Heat-bath dynamics of the paths of a 3-state Markov chain

A doubly infinite sequence of the letters a, b, c is a stationary Markov chain, whose transition matrix is [[2,1,1], [1,2,1], [1,1,2]]/4. At rate 1 each site is redrawn given all the others. Bound the generator's gap Δ in equilibrium.

All bounds are rounded outwards (lower ones down, upper ones up). The percentage width comes from the printed bounds, as does the percentage after “at least”, which is rounded down.

Minus the generator is H = Σhᵢ, with projectors hᵢ = 1 − (conditional average over site i). In each context, with a dot for that site, the odds of a:b:c are
4:1:1 in a·a
2:2:1 in a·b b·a
2:1:2 in a·c c·a
1:4:1 in b·b
1:2:2 in b·c c·b
1:1:4 in c·c

Path coupling gives Δ ≥ κ if a one-site difference between two copies always heals faster, by κ, than it spreads. The difference heals at rate 1, and spreads at the total variation by which it shifts a neighbour's law. When the site beyond is a, b, c, that is:
difference | either side | worst total
a/b | 4/15, 4/15, 1/5 | 8/15
a/c | 4/15, 1/5, 4/15 | 8/15
b/c | 1/5, 4/15, 4/15 | 8/15
So κ = 1 − 8/15 = 7/15.

On 2 free sites (in parentheses) between fixed ones, the nonzero blocks of H are
a(aa,ab,ac,ba,bb,bc,ca,cb,cc)a (and 2 more with this spectrum): [[20,−5,−5,−5,0,0,−5,0,0], [−20,43,−5,0,−12,0,0,−6,0], [−20,−5,43,0,0,−6,0,0,−12], [−20,0,0,43,−12,−6,−5,0,0], [0,−12,0,−12,36,−6,0,−6,0], [0,0,−12,−12,−12,48,0,0,−12], [−20,0,0,−5,0,0,43,−6,−12], [0,−12,0,0,−12,0,−12,48,−12], [0,0,−12,0,0,−6,−12,−6,36]]/30, eigenvalues 0, 11/15, 4/5, 6/5, 19/15, …
a(aa,ab,ac,ba,bb,bc,ca,cb,cc)b (and 5 more with this spectrum): [[28,−12,−6,−5,0,0,−5,0,0], [−12,36,−6,0,−12,0,0,−6,0], [−12,−12,42,0,0,−6,0,0,−12], [−20,0,0,50,−20,−5,−5,0,0], [0,−12,0,−5,28,−5,0,−6,0], [0,0,−12,−5,−20,49,0,0,−12], [−20,0,0,−5,0,0,49,−12,−12], [0,−12,0,0,−12,0,−6,42,−12], [0,0,−12,0,0,−6,−6,−12,36]]/30, characteristic polynomial x(x − 2)⁴(150x² − 295x + 137)(150x² − 305x + 147), eigenvalues 0, (59 − √193)/60, (61 − √193)/60, (59 + √193)/60, (61 + √193)/60, …

A short certificate, checked exactly, is M = {h₁,h₂} + (4/15)h₁ + (4/15)h₂ ≥ 0, with h² = h. The anticommutators have total weight 1 at distance 1, as in H², and farther terms commute and have products ≥ 0. So the translates of M add up to at most H² − (7/15)H, and Δ ≥ 7/15.

The transfer matrix on a, b, c is [[2,1,1], [1,2,1], [1,1,2]]/4. From (4x − 1)²(x − 1) = 0 its top eigenvalue is 1, with eigenvector (1, 1, 1). So P(aa) = 1/6, P(ab) = 1/12, P(ac) = 1/12, P(ba) = 1/12, P(bb) = 1/6, P(bc) = 1/12, P(ca) = 1/12, P(cb) = 1/12, P(cc) = 1/6.

Upper bounds. A test function Σₓe^(ikx)uₓ gives Δ ≤ f/S, its Dirichlet form over its variance, per site. Below, [w] is 1 where the string w occurs and 0 elsewhere. For u = [a] at k = 0, f sums probability × rate × |change|² over one direction of each move that contributes: a(b→a)a 1/48 × 2/3 × 1; a(b→a)b 1/24 × 2/5 × 1; a(b→a)c 1/48 × 2/5 × 1; a(c→a)a 1/48 × 2/3 × 1; a(c→a)b 1/48 × 2/5 × 1; a(c→a)c 1/24 × 2/5 × 1; b(b→a)a 1/24 × 2/5 × 1; b(b→a)b 1/12 × 1/6 × 1; b(b→a)c 1/24 × 1/5 × 1; b(c→a)a 1/48 × 2/5 × 1; b(c→a)b 1/48 × 1/6 × 1; b(c→a)c 1/24 × 1/5 × 1; c(b→a)a 1/48 × 2/5 × 1; c(b→a)b 1/24 × 1/5 × 1; c(b→a)c 1/48 × 1/6 × 1; c(c→a)a 1/24 × 2/5 × 1; c(c→a)b 1/24 × 1/5 × 1; c(c→a)c 1/12 × 1/6 × 1. S is the Fourier sum of the covariances at all distances. The best few distinct bounds from each length of string, with k the best multiple of π/2 or π/3 for each u:
u | mean | covariance at distance 0, 1, … | k | S | f | Δ ≤
[a] | 1/3 | 2/9, 1/18, 1/72 | 0 | 10/27 | 47/240 | 423/800
[aa] | 1/6 | 5/36, 1/18, 1/72 | 0 | 31/108 | 19/90 | 114/155
[ab] | 1/12 | 11/144, −1/144, −1/576 | π/3 | 15/208 | 73/720 | 949/675
[aaa] | 1/12 | 11/144, 5/144, 1/72 | 0 | 79/432 | 7/40 | 378/395
[aab] | 1/24 | 23/576, −1/576, −1/576 | π/3 | 17/416 | 97/1440 | 1.65
Optimizing u on 2, 3, 4, 5 sites (6, 18, 54, 162 parameters, 0.1 s) gives Δ ≤ 0.5287, 0.52801, 0.52793, 0.52791 at k = 0.

Lower bounds. Let εₘ be the least nonzero level of m consecutive terms with the worst fixed boundary. Terms more than 1 apart commute, so their products are ≥ 0, and ‖h‖ ≤ 1. Squaring the block and adding its translates, as Knabe did, then gives Δ ≥ (mεₘ − 1)/(m − 1). Gosset and Mozgunov's weights j(m + 1 − j) on the terms give (35/32)(ε₅ − 1/7) at m = 5. More flexibly, a semidefinite program makes Σᵢⱼhᵢhⱼ/(m − |i − j|) − γΣhᵢ/m + Y⊗1 − 1⊗Y ≥ 0 on the block, where Y acts on the excited states of m − 1 terms, within each class of strings that they connect. Over all translates Y cancels and only distant products are missing, so H² ≥ γH and Δ ≥ γ.
m | largest matrix | εₘ ≥ | that boundary | Knabe | Gosset–Mozgunov | unknowns in Y | γ | seconds
2 | 9 | 11/15 | a…a | 7/15 | 7/15 | 27 | 0.509 | 0.05
3 | 27 | 0.6394 | a…a | 0.4591 | 0.471 | 324 | 0.5245 | 0.1
4 | 81 | 0.5981 | a…a | 0.464 | 0.473 | 3159 | 0.52720 | 6
5 | 243 | 0.5766 | a…a | 0.470 | 0.474 | – | not run | 0.2

What mattered at m = 3. Each version of that inequality is limited by a worst block state (uncertified), whose products at distance 0, 1, … add up to about the best γ, in units of its energy. With Y = 0 it has 25, 50, 25% of its energy on successive terms (averaged over degenerate states), whereas Y forces equal shares.
version | % of its energy in the leading contexts | products by distance | γ
Y = 0 | a·a: 13, b·b: 13, c·c: 13, a·b: 10, the rest: 50 (100% in all before rounding) | 1.000, −0.541, 0.001 | 0.4596
no products beyond distance 1 | a·a: 11, b·b: 11, c·c: 11, a·b: 11, the rest: 56 | 1.000, −0.488 | 0.512
full | a·a: 12, b·b: 12, c·c: 12, a·b: 11, the rest: 53 | 1.000, −0.477, 0.002 | 0.5245

So 0.52720 ≤ Δ ≤ 0.52791, a width of 0.13% of the upper bound. The level ε₅ exceeds Δ by at least 9.2%.